The Neumann gap of a polyomino of 25 squares

· · · · · · A B ·
C · D E F G H I J
K · · L · M N · ·
O P Q R S T U V ·
W · · X · · · Y ·

With ∂ψ/∂n = 0 on the boundary of these 25 unit squares, the continuum −∇² has λ₁ = 0. Bound λ₂. Where is its eigenfunction steepest?

Bounds are rounded outwards (lower ones down, upper ones up). Widths come from the printed bounds.

Let m be the mean of ψ on a square. Over adjacent pairs, Σ(m − m′)² ≤ ∫|∇ψ|², and the variance within the squares is at most ∫|∇ψ|²/π². Adding the variances between and within them gives 1/λ₂ ≤ 1/a + 1/π², where a is the gap of the squares' graph Laplacian.

Dropping BI, EL, HN and NU leaves a tree. Join every pair of squares by its path. By Cauchy–Schwarz, 25/a is at most the largest total length of the paths through one link.

link | smaller side | sizes | each side's summed distances to it | total length
ST | CKLOPQRSWX | 10, 15 | 30, 44 | 10×15 + 15×30 + 10×44 = 1040
MT | ABDEFGHIJMN | 11, 14 | 27, 46 | 11×14 + 14×27 + 11×46 = 1038
RS | CKLOPQRWX | 9, 16 | 21, 59 | 9×16 + 16×21 + 9×59 = 1011
GM | ABDEFGHIJ | 9, 16 | 17, 61 | 9×16 + 16×17 + 9×61 = 965
QR | CKOPQW | 6, 19 | 13, 77 | 6×19 + 19×13 + 6×77 = 823
PQ | CKOPW | 5, 20 | 8, 96 | 5×20 + 20×8 + 5×96 = 740
GH | ABHIJ | 5, 20 | 6, 83 | 5×20 + 20×6 + 5×83 = 635
OP | CKOW | 4, 21 | 4, 116 | 4×21 + 21×4 + 4×116 = 632
FG | DEF | 3, 22 | 3, 88 | 3×22 + 22×3 + 3×88 = 396
TU | UVY | 3, 22 | 3, 78 | 3×22 + 22×3 + 3×78 = 366
KO | CK | 2, 23 | 1, 138 | 2×23 + 23×1 + 2×138 = 345
EF | DE | 2, 23 | 1, 110 | 2×23 + 23×1 + 2×110 = 289
AH | AB | 2, 23 | 1, 106 | 2×23 + 23×1 + 2×106 = 281
HI | IJ | 2, 23 | 1, 106 | 2×23 + 23×1 + 2×106 = 281
UV | VY | 2, 23 | 1, 100 | 2×23 + 23×1 + 2×100 = 269
CK | C | 1, 24 | 0, 161 | 24 + 161 = 185
OW | W | 1, 24 | 0, 140 | 24 + 140 = 164
DE | D | 1, 24 | 0, 133 | 24 + 133 = 157
AB | B | 1, 24 | 0, 129 | 24 + 129 = 153
IJ | J | 1, 24 | 0, 129 | 24 + 129 = 153
VY | Y | 1, 24 | 0, 123 | 24 + 123 = 147
LR | L | 1, 24 | 0, 95 | 24 + 95 = 119
RX | X | 1, 24 | 0, 95 | 24 + 95 = 119
MN | N | 1, 24 | 0, 86 | 24 + 86 = 110

So a ≥ 5/208 and λ₂ ≥ 0.0239. The full Laplacian has the diagonal (2, 2, 1, 1, 3, 2, 3, 4, 3, 1, 2, 2, 3, 3, 3, 2, 2, 4, 2, 3, 3, 2, 1, 1, 1). With 0.0575 taken off it, the pivots are 1.94, 1.43, 0.943, 0.943, 1.88, 1.41, 2.23, 2.79, 1.58, 0.309, 0.881, 1.12, 2.28, 1.26, 1.81, 1.39, 1.22, 2.17, 1.48, 1.38, 0.340, −1.00, 0.191, 1.24, 0.0035. Only V's is negative, so a > 0.0575 and λ₂ ≥ 0.0571. From above, try a bilinear ψ with these corner values:

  ·   ·   ·   ·   ·   ·  −9  −9  −9   ·
 21  21  −2  −2  −3  −5  −8  −9 −10 −10
 20  20  −2  −1  −2  −6  −7  −8 −10 −10
 19  17  11   3   0  −4  −6  −7  −8   ·
 18  17  11   4   1  −3  −6  −8  −8   ·
 18  18   ·   2   3   ·   ·  −8  −8   ·

Summed from A to Y, ∫|∇ψ|² = (4 + 4 + 6 + 4 + 12 + 58 + 28 + 12 + 16 + 0 + 34 + 82 + 28 + 12 + 16 + 216 + 340 + 60 + 102 + 40 + 16 + 4 + 4 + 22 + 0)/6 = 560/3, ∫ψ² = (2758 + 3082 + 15132 + 112 + 150 + 604 + 1534 + 2310 + 3088 + 3600 + 13012 + 40 + 1204 + 1770 + 11350 + 7164 + 2062 + 174 + 132 + 832 + 1648 + 2164 + 11344 + 232 + 2304)/36 = 43901/18 and ∫ψ = −1/4. Without its mean, ψ gives λ₂ ≤ 0.0766. On triangles of diameter h, Crouzeix–Raviart elements with Liu's correction, and conforming linear ones, give these lower and upper bounds:

h | edges | lower | upper | width/upper | time
1 | 172 | 0.0610 | 0.0758 | 20% | 20 ms
1/2 | 644 | 0.0650 | 0.0710 | 8.5% | 30 ms
1/4 | 2488 | 0.0666 | 0.0691 | 3.6% | 60 ms
1/8 | 9776 | 0.06738 | 0.06833 | 1.4% | 0.5 s (also bounding λ₃ to λ₆)

As the last mesh also gives λ₃ ≥ 0.233, the level is simple. An accurate trial state spends these percentages of its kinetic energy in each square, uncertified:

 ·  ·  ·  ·  ·  ·  1 <1  ·
<1  · <1  2  4  2  2  1 <1
 3  ·  ·  6  ·  2  1  ·  ·
 4 19 24 11 10  5  1 <1  ·
 1  ·  ·  1  ·  ·  · <1  ·

P, Q and R take 54% of it, on 12% of the area.